The electron repulsion of 2H-1,2,3-triazole from energy bounds alone

2H-1,2,3-Triazole, C₂H₃N₃, is the planar ring N–NH–N–CH–CH, numbered 1 to 5 in that order. The ring atoms lie on a circle in the yz plane, with z pointing from its centre to N2 and numbers increasing from +z towards +y, and outside bonds are radial. Its bonds, and their symmetric copies, are N1–N2 = 1.32, N3–C4 = 1.32, C4–C5 = 1.43, N–H = 1.01 and C–H = 1.09 Å. Ĥ is the Coulomb Hamiltonian of 6 π electrons (30 more are frozen) in 5 orbitals: π₁² π₂² π₃² of Hartree–Fock (RHF) in cc-pVDZ, and the 2 virtual π combinations closest to the STO-3G space. Its rounded integrals define a finite-basis problem, not the continuum one. Energies are in mEh, with totals counted from E(RHF) = −240.788 Eh. The Fock levels are π₁ −646 (44% on N2), π₂ −393 (38% each on N1 and N3), π₃ −379 (35% on N2), π₄ 231 (30% each on N1 and N3) and π₅ 325 (38% each on C4 and C5). Percentages are uncertified weights of orbitals on atoms and, below, of vectors in excitations i → a of the RHF determinant (only the largest are listed).

ψ is the lowest of 28 ¹A₁ states (in C₂v), and A is the electron repulsion, Σ1/r_ij over pairs of the 6 active electrons (in Eh). Operators are projected on these states. Enclose ⟨A⟩ in ψ from the concavity of the lowest energy of Ĥ + λA, using a sharp floor under the second level and these trial states, found anew at each λ in fixed orbitals: Ritz vectors in the Hartree–Fock determinant's Krylov spaces. Bounds are rounded outwards. Widths are taken from the printed bounds; other table entries, intermediate steps and diagnostics use unrounded values.

As exceptions, the worked example's bounds on ⟨A⟩, its δ, each λ* and ratios quoted in the text come from the printed numbers. The Ritz bound U is rounded up, and Temple's L down.

The RHF value is 4.9. A's spectrum lies between A₋ = 4.58 and A₊ = 5.93. With ψ as a trial state, the lowest ¹A₁ level of Ĥ + λ(A − 4.9) obeys E₀(λ) ≤ E₀(0) + λ(⟨A⟩ − 4.9). So ⟨A⟩ is enclosed by a Ritz bound U ≥ E₀(0) and Temple's L = E − σ²/(β − E) ≤ E₀(±λ), where E and σ are a trial state's mean energy and spread. β is the second level (at λ = 0, 54% π₃ → π₄) rounded down, and is proved by an untimed Cholesky factorization after lifting the lowest state. λ is in mEh per Eh.

Krylov 4 (4 functions) has U = −56.644. At λ = 100, L = −67.3226 − 13.899²/(239 + 67.3226) ≈ −67.954, so ⟨A⟩ ≥ 4.9 + (−67.954 + 56.644)/100 ≈ 4.786. At λ = −100, L = −47.4619 − 12.540²/(257 + 47.4619) ≈ −47.979, so ⟨A⟩ ≤ 4.9 + (−56.644 + 47.979)/100 ≈ 4.814.
λ | E | σ | β | L | ⟨A⟩
−500 | −31.832 | 17.9 | 256 | −32.941 | ≤ 4.853
−200 | −40.023 | 12.6 | 263 | −40.550 | ≤ 4.820
−100 | −47.462 | 12.5 | 257 | −47.979 | ≤ 4.814
−50 | −51.852 | 12.7 | 253 | −52.385 | ≤ 4.815
−20 | −54.681 | 12.9 | 251 | −55.227 | ≤ 4.830
0 | −56.644 | 13.1 | 249 | −57.202 | –
20 | −58.667 | 13.2 | 247 | −59.238 | ≥ 4.770
50 | −61.810 | 13.4 | 244 | −62.401 | ≥ 4.784
100 | −67.323 | 13.9 | 239 | −67.954 | ≥ 4.786
200 | −79.300 | 14.9 | 228 | −80.024 | ≥ 4.783
500 | −121.556 | 18.5 | 189 | −122.661 | ≥ 4.767

Summed over excited states, the uncertified curvature −E₀″(0) is χ = 2×0.0931²/451 (27% π₂ → π₅) + 2×0.0961²/549 (42% π₁ → π₄) + 2×0.101²/696 (32% π₂² → π₄²) + 2×0.0822²/724 (40% π₂ π₃ → π₄ π₅) + … ≈ 0.000150. If the uncertainty δ = U − L(0) = 0.558 and χ stayed constant, ±λ would give a width of 2δ/λ + χλ, which is least, 0.026, at λ* = √(1.116/0.000150) ≈ 86. Of the actual 0.028, rounding aside, about 57% comes from curvature, 31% from the errors of L and the rest from the error of U.

For each trial space, trying round λ in a range set by λ*, the excitation gap and A's spread, and with the width in units of 0.0994, the distance from RHF's 4.8997 to the uncertified true 4.8003:
trial | dimension | ms each | δ | λ* | best λ tried | lower | upper | width
RHF | 1 | <0.1 | 200 | 1600 | ±500 | A₋ | 5.1 | 5.2
Krylov 2 | 2 | 0.2 | 19 | 500 | ±500 | 4.65 | 4.88 | 2.3
Krylov 4 | 4 | 0.3 | 0.56 | 86 | ±100 | 4.786 | 4.814 | 0.28
Krylov 6 | 6 | 0.6 | 0.016 | 15 | ±20 | 4.7980 | 4.8027 | 0.047
Krylov 8 | 8 | 0.7 | 0.00027 | 1.9 | ±2 | 4.80002 | 4.80060 | 0.0058

From Krylov 4 to Krylov 8, δ shrinks 2100-fold and the width 48-fold. The RHF value, 4.899661, is first excluded by Krylov 2, and Krylov 8 proves that correlation in this space lowers ⟨A⟩ by 0.09906 to 0.09965 Eh.